Cutting the nonatetraenyl anion into fragments: lower bounds in the Hubbard model

The neutral parent is C₉H₁₁, with the SMILES [CH2]C=CC=CC=CC=C. Its nine carbons, numbered in that order, have one π orbital each, and the eight bonds are 1–2–…–9. The Hamiltonian is H = −t Σ hᵢⱼ + U Σ nᵢ↑nᵢ↓, where hᵢⱼ = Σσ (c†ᵢσ cⱼσ + h.c.) hops along a bond. Here t = 1 and U = 3, so energies are in units of t.

We bound E₀, the lowest energy of this finite lattice model with 10 π electrons, using interacting pieces of at most four atoms.

Bounds are rounded outwards (lower ones down, upper ones up). Gaps and percentages come from the printed numbers.

From above, the best determinant found, which breaks spin symmetry with |n↑ − n↓| up to 0.75, gives −2.611 and a Lanczos vector of spin 0 over 15,876 determinants gives E₀ ≤ −3.701, with a hopping energy of −9.33. For a lower bound, put xᵢ = nᵢ − 1 and qᵢ = xᵢ²/2. Since Σxᵢ = 1, the on-site terms equal 3Σqᵢ + 1.5, and any multiple μ(Σxᵢ − 1) can be subtracted. If H is cut into pieces, E₀ is at least the sum of their lowest eigenvalues, each taken over all electron numbers N and spins S (Anderson's bound).

Start with the stars (an atom and its neighbours). A piece that lies inside a larger one is dropped. Each term is shared equally among those of the seven pieces that contain it. Here μ = 0.6, which leaves a constant of 2.1. Like pieces share a row.

piece | how many | N, S | energy ≥
−h₁₂ − 0.5h₂₃ + 3q₁ + 1.5q₂ + q₃ − 0.6x₁ − 0.3x₂ − 0.2x₃ | 2 | 3, 1/2 | −1.347
−0.5(h₂₃ + h₃₄) + 1.5q₂ + q₃ + q₄ − 0.3x₂ − 0.2(x₃ + x₄) | 2 | 3, 1/2 | −0.864
−0.5(h₃₄ + h₄₅) + q₃ + q₄ + q₅ − 0.2(x₃ + x₄ + x₅) | 3 | 3, 1/2 | −0.911

So E₀ ≥ 2.1 − 2×1.347 − 2×0.864 − 3×0.911 = −5.055. The pieces' ground states disagree: ⟨h₂₃⟩ is 0.76 in {1, 2, 3} but 1.15 in {2, 3, 4} (the symmetry-averaged trial state has 0.93), and ⟨q₃⟩ is 0.051 in {1, 2, 3} but 0.161 in {2, 3, 4} (the trial state has 0.168). Moving a little of a term to the piece where it contributes the higher energy raises the sum.

The next table tunes the shares, then adds a free-electron piece that spans the whole graph (its minimum is −Σ|one-electron levels|), and then lets overlapping pieces trade terms Sᵢ·Sⱼ, xᵢxⱼ and longer hops that cancel in the sum. Each entry has its own tuned μ.

pieces | how many | atoms in each | equal | tuned | free piece | trades | gap/hopping energy | seconds
bonds | 8 | 2 | −7.475 | −7.398 | −5.939 | −5.939 | 24% | 0.7
stars | 7 | 3 | −4.856 | −4.505 | −4.503 | −4.409 | 7.6% | 1.3
connected sets of four | 6 | 4 | −4.690 | −4.058 | −4.058 | −4.024 | 3.5% | 1.7

For the connected sets of four, the three steps remove 64%, 0% and 3% of the equal shares' gap.

Here is a whole certificate on the connected sets of four, with the shares from the column “trades” rounded. Here μ = 0.93, which leaves a constant of 2.43. Copies are images under the symmetry (1↔9, 2↔8, 3↔7, 4↔6). A piece's slack is its mean in the symmetry-averaged trial state less its bound.

piece | copies | N, S | energy ≥ | slack
−0.99h₁₂ − 0.01h₁₃ − 0.02h₁₄ − 0.8h₂₃ + 0.1h₂₄ − 0.43h₃₄ + 3q₁ + 2.94q₂ + 2.15q₃ + 0.73q₄ − 0.92x₁ − 0.89x₂ − 0.51x₃ − 0.19x₄ + 0.12x₂x₃ − 0.08x₃x₄ + 0.06S₂·S₃ − 0.04S₂·S₄ − 0.15S₃·S₄ | 2 | 4, 0 | −1.641 | 0.051
−0.17h₂₃ − 0.12(h₂₄ + h₃₅) − 0.04h₂₅ − 0.26h₃₄ − 0.24h₄₅ + 0.06q₂ + 0.65q₃ + 0.77q₄ + 0.13q₅ − 0.03x₂ − 0.42x₃ − 0.44x₄ − 0.08x₅ − 0.12x₂x₃ + 0.17x₃x₄ − 0.02x₃x₅ − 0.17x₄x₅ − 0.06S₂·S₃ + 0.04S₂·S₄ + 0.22S₃·S₄ − 0.07(S₃·S₅ + S₄·S₅) | 2 | 5, 1/2 | −0.591 | 0.027
−0.26h₃₄ + 0.09h₃₅ − 0.07h₃₆ − 0.4h₄₅ − 0.01h₄₆ − 0.32h₅₆ + 0.2q₃ + 1.31q₄ + 1.37q₅ + 0.19q₆ + 0.03x₃ − 0.17x₄ − 0.36x₅ − 0.08x₆ − 0.09x₃x₄ + 0.02x₃x₅ + 0.29x₄x₅ − 0.12x₅x₆ − 0.07S₃·S₄ + 0.07S₃·S₅ + 0.08S₄·S₅ − 0.01S₅·S₆ | 2 | 5, 1/2 | −0.748 | 0.059
−0.01(h₁₂ + h₈₉) + 0.01(h₁₃ + h₇₉) + 0.02(h₁₄ + h₂₄ + h₄₆ + h₆₈ + h₆₉) − 0.03(h₂₃ + h₇₈) + 0.04(h₂₅ + h₅₈) − 0.05(h₃₄ + h₆₇) + 0.03(h₃₅ + h₅₇) + 0.07(h₃₆ + h₄₇) − 0.04(h₄₅ + h₅₆) − 0.01(x₁ + x₂ + x₈ + x₉) − 0.03(x₃ + x₇) − 0.05(x₄ + x₅ + x₆) | 1 | free | −0.524 | 0.079

So E₀ ≥ 2.43 − 2×1.641 − 2×0.591 − 2×0.748 − 0.524 = −4.054. The slacks of all copies add up to 0.353, which is this certificate's gap, and 33% of that lies in the piece on {3, 4, 5, 6} and its image. The best entry in the table of all the cuts gives −4.024 ≤ E₀ ≤ −3.701.